Six particles with a power-law potential in two dimensions: the lowest level of each permutation symmetry

Six particles of equal mass move in the two-dimensional continuum at zero total momentum, with H = Σpᵢ²/2m + Σv(rᵢⱼ) over 15 pairs and v(r) = −1/√r. Units are ħ = m = 1. Functions of their positions are sorted by Young diagrams, from the symmetric [6] to the antisymmetric [1,1,1,1,1,1]. Bound the bottom E of the spectrum for each diagram. Which orderings follow?

Bounds and ranges are rounded outwards (lower ends down, upper ends up). Gaps come from the printed numbers.

Pairs. At zero total momentum H is the sum over pairs of ap² + v with a = 2/6 (Hall–Post), so an even pair is above that operator's lowest even level, and an odd pair above its lowest odd one (0 if there is none). These are at least −0.9312 and −0.4945. On average, even pairs outnumber odd ones by the diagram's content, Σ(column − row).
Stars. H is also half the sum, over each choice of a central particle, of the others moving independently around it in ap² + v with a = 1/5 (Lévy-Leblond). They must fill its levels as if each column of the diagram were one kind of fermion. Let Fₙ be the sum of the lowest n states; labels such as 1p count the levels within a partial wave. A column of length n then contributes [(6 − n)Fₙ + nFₙ₋₁]/2. The lowest states are at or above −1.1041 (1s), −0.5863 (1p ×2), −0.5204 (2s) and −0.4256 (1d ×2).
diagram | content | even, odd pairs | pairs: E ≥
[6] | 15 | 15, 0 | −13.97
[5,1] | 9 | 12, 3 | −12.66
[4,2] | 5 | 10, 5 | −11.79
[4,1,1] | 3 | 9, 6 | −11.35
[3,3] | 3 | 9, 6 | −11.35
[3,2,1] | 0 | 7.5, 7.5 | −10.70
[3,1,1,1] | −3 | 6, 9 | −10.04
[2,2,2] | −3 | 6, 9 | −10.04
[2,2,1,1] | −5 | 5, 10 | −9.61
[2,1,1,1,1] | −9 | 3, 12 | −8.73
[1,1,1,1,1,1] | −15 | 0, 15 | −7.42
Stars beat pairs for none of these; for [1,1,1,1,1,1] they give 3 F₅ ≥ −9.67.

Upper bounds come from one determinant for each column, a product that has exactly that symmetry because the columns fill nested sets of oscillator orbitals, the lowest being exp(−r²/2s), filled in the order x, y, xx, xy, …. With Q quanta, their internal kinetic energy is (Q + 5)/2s, and their potential energy is a sum of Talmi integrals Iₖ, the means of v in the densities r²ᵏ exp(−r²/2s). As v is concave in r², any tangent α + λr² lies above it, and that solvable problem bounds E from the same side (envelope theory). The gap to the best lower bound is relative to the size of the lower bound.
diagram | Q | ⟨V⟩ | s | E ≤ | envelope: E ≤ | gap
[6] | 0 | 15I₀ | 0.56 | −13.40 | −10.22 | 4.1%
[5,1] | 1 | 12I₀ + 3I₁ | 0.764 | −11.77 | −9.05 | 7.0%
[4,2] | 2 | (39/4)I₀ + (9/2)I₁ + (3/4)I₂ | 0.997 | −10.53 | −8.16 | 11%
[4,1,1] | 2 | 9I₀ + 6I₁ | 1.01 | −10.41 | −8.16 | 8.3%
[3,3] | 3 | (33/4)I₀ + (9/2)I₁ + (9/4)I₂ | 1.25 | −9.56 | −7.47 | 16%
[3,2,1] | 3 | 7I₀ + 7I₁ + I₂ | 1.28 | −9.37 | −7.47 | 12%
[3,1,1,1] | 4 | (23/4)I₀ + (35/4)I₁ − (7/4)I₂ + (9/4)I₃ | 1.56 | −8.65 | −6.90 | 14%
[2,2,2] | 4 | 5I₀ + 8I₁ + 2I₂ | 1.59 | −8.46 | −6.90 | 16%
[2,2,1,1] | 5 | (69/16)I₀ + (153/16)I₁ − (33/16)I₂ + (51/16)I₃ | 1.89 | −7.94 | −6.43 | 17%
[2,1,1,1,1] | 6 | (21/8)I₀ + (93/8)I₁ − (33/8)I₂ + (39/8)I₃ | 2.26 | −7.28 | −6.04 | 17%
[1,1,1,1,1,1] | 8 | 15I₁ − 9I₂ + 9I₃ | 3.12 | −6.25 | −5.40 | 16%

What follows. The bounds order 35 of the 55 pairs of diagrams, through chains of these steps: [6] is below [5,1] and [4,2]; [5,1] is below [4,1,1], [3,3] and [3,2,1]; [4,2] and [4,1,1] are below [3,1,1,1], [2,2,2], [2,2,1,1] and [2,1,1,1,1]; [3,3] and [3,2,1] are below [2,1,1,1,1] and [1,1,1,1,1,1]; [3,1,1,1], [2,2,2] and [2,2,1,1] are below [1,1,1,1,1,1]. The step from [6] to [5,1] costs between 0.7 and 2.2.